Two-dimensional H₂⁺ at a bond length of 0.4 in an elliptical cavity: finding a lower bound with a short, complete proof

An electron moves in the xz plane around two fixed nuclei on the z axis: A, of charge 1, at z = −0.2, and B, of charge 1, at z = 0.2. Its distances are a from A and b from B. A hard wall confines it to a + b ≤ 0.6. E is the ground-state energy. In atomic units, without the constant Coulomb energy between A and B,
  H = −∇²/2 + V, with V = −1/a − 1/b.
A large variational calculation gives E ≈ 31.7614 (computed). The task is to prove a lower bound without a basis set.

The configurations are |a − b| ≤ 0.4 ≤ a + b ≤ 0.6. Let c = (a² + b² − 0.16)/(2ab), the cosine of the angle between the directions to A and B. The lowest state is unique and has no nodes, so it is a function of a and b that is symmetric in a and b. With Δ = ∇²,
  |∇a|² = 1, |∇b|² = 1, ∇a·∇b = c, Δa = 1/a, Δb = 1/b.

The local energy of φ = exp(−S) is
  W = Hφ/φ = V + ΔS/2 − |∇S|²/2.
For any state ψ of this form, integration by parts gives ⟨ψ|H − W|ψ⟩ = ∫|∇ψ − ψ∇φ/φ|²/2 ≥ 0, so E ≥ inf W (Barta's inequality). Here S must be finite inside the region. It may have cusps, but no kink across a line, which would add a delta function to W. To be checked by hand, the proof must be short, so allow at most 35 terms in the numerator of W minus a constant, as one fraction in a and b. Limits are for ε → 0⁺. Proved bounds are rounded outwards.

A beam search adds simple terms to S one at a time, within that limit, with constants sized from the variational calculation. At each step it keeps up to three forms of S, judged by their gap to the computed E and the length of the numerator, and in all it tries about 9. The steps below retrace the start of the winning form, and show in hindsight that all but the last fall short of the final bound. Each new term is compared with others that are picked afterwards, from those that do clearly worse, or from the best few of those that are too long for the search.

Start with S = α(a + b) + β ln(0.6 − a − b), for which
  W = (α − 2)/(2a) + (α − 2)/(2b) − β/(2a(0.6 − a − b)) − β/(2b(0.6 − a − b)) − β/(0.6 − a − b)² − βc/(0.6 − a − b)² − (α − β/(0.6 − a − b))² − c(α − β/(0.6 − a − b))².
A search over simple configurations finds a few that bound inf W from above.
  At a = 0.26, b = 0.26 (in the midplane), W is W₁ = −138α²/169 + 3450αβ/169 − 43125β²/338 + 50α/13 − 59375β/338 − 100/13.
  At a = 0.2, b = 0.2 (between A and B, in the midplane), W is W₂ = 5α − 25β − 10.
So inf W ≤ 169W₁/744 + 575W₂/744 = −23α²/124 + 575αβ/124 − 14375β²/496 + 1175α/248 − 29375β/496 − 1175/124, which is concave. Whatever the coefficients, that is at most 21.

Some candidates for a term γf, with all the coefficients optimized (computed):
  f | terms in the numerator | best γ | inf W
  (a + b)² | 28 | 1.2 | 19.9
  (a − b)² | 28 | 3.0 | 28.3
  ln(a + b) | 28 | −0.44 | 19.8
  ln(0.8 − a − b) | 28 | −0.36 | 19.9
  ab/(0.2 + a + b) | 45 | −7.5 | 28.2
  ln(0.2 + a² + b²) | 45 | 1.7 | 27.8
The winning form has f = (a − b)², for which Δf = 8 − 2a/b − 2b/a − 4c, so that S = α(a + b) + β ln(0.6 − a − b) + γ(a − b)².
The winning form has one more term, (a + b)², which raises inf W to about 29.9 (computed). But no short proof is found beyond this step, so stop here.
This step's optimum has α ≈ 0.661, β ≈ −1.00 and γ ≈ 2.97. To leave room to round the coefficients, aim for E ≥ 28. No short proof of that is found, nor of E ≥ 27, so settle for E ≥ 25.

Round the coefficients to fractions one at a time, optimizing the rest again. Repeat with larger denominators, and keep the shortest proof found. With S = a + b − ln(0.6 − a − b) + 3(a − b)²,
  ∂S/∂a = 1 + 6(a − b) + 1/(0.6 − a − b) = (8 + 13a − 23b − 30a² + 30b²)/(3 − 5a − 5b)
  ∂S/∂b = 1 − 6(a − b) + 1/(0.6 − a − b) = (8 − 23a + 13b + 30a² − 30b²)/(3 − 5a − 5b)
  ΔS = 1/a + 6(a − b)/a + 1/b − 6(a − b)/b + 12(1 − c) + 1/(a(0.6 − a − b)) + 1/(b(0.6 − a − b)) + 2(1 + c)/(0.6 − a − b)²
Multiply W − 25 by D = 50ab(3 − 5a − 5b)², which is positive, one part at a time:
  D(V − 25) = −450a − 450b + 1500a² − 8250ab + 1500b² − 1250a³ + 33750a²b + 33750ab² − 1250b³ − 31250a³b − 62500a²b² − 31250ab³
  DΔS/2 = 116 − 120a − 120b − 2850a² + 5100ab − 2850b² + 9625a³ − 7125a²b − 7125ab² + 9625b³ − 7500a⁴ + 15000a²b² − 7500b⁴
  D|∇S|²/2 = 25ab(8 + 13a − 23b − 30a² + 30b²)² − (4 − 25a² − 25b²)(8 + 13a − 23b − 30a² + 30b²)(8 − 23a + 13b + 30a² − 30b²) + 25ab(8 − 23a + 13b + 30a² − 30b²)²
    = −256 + 320a + 320b + 2796a² + 408ab + 2796b² − 6320a³ − 1680a²b − 1680ab² − 6320b³ − 3875a⁴ + 34900a³b − 52050a²b² + 34900ab³ − 3875b⁴ + 27000a⁵ − 81000a⁴b + 54000a³b² + 54000a²b³ − 81000ab⁴ + 27000b⁵ − 22500a⁶ + 45000a⁵b + 22500a⁴b² − 90000a³b³ + 22500a²b⁴ + 45000ab⁵ − 22500b⁶
  N = D(W − 25) = 372 − 890a − 890b − 4146a² − 3558ab − 4146b² + 14695a³ + 28305a²b + 28305ab² + 14695b³ − 3625a⁴ − 66150a³b + 4550a²b² − 66150ab³ − 3625b⁴ − 27000a⁵ + 81000a⁴b − 54000a³b² − 54000a²b³ + 81000ab⁴ − 27000b⁵ + 22500a⁶ − 45000a⁵b − 22500a⁴b² + 90000a³b³ − 22500a²b⁴ − 45000ab⁵ + 22500b⁶
Using the symmetry, put a = 3/10 + v/5 − w/10 and b = 3/10 − v/5 − w/10, with 0 ≤ v ≤ 1 and 0 ≤ w ≤ 1. Then
  N = 25w − 73.5w² + 76w³ − 21.04v²w² − 13.5w⁴ + 23.04v⁴w²
Rounding each coefficient down gives N ≥ Q, where
  Q = wQ₁
  Q₁ = 25 − 74w + 76w² − 22v²w − 14w³ + 23v⁴w
    Its terms come closest to cancelling near v² = 0.49, w = 0.66, so try simple squares, including some that are small there, and choose among them by linear programming:
    = 11w(1 − 2v²)²/2 + 5(1 − 2w)² + (2 − 3w)² + (1 − w)³(32 + w)/2 + w²/2 + w³/2 + w⁴/2 + v⁴w
In the final forms, every term is a product of squares and of factors that are nonnegative in the allowed ranges, so W ≥ 25 everywhere, and E ≥ 25.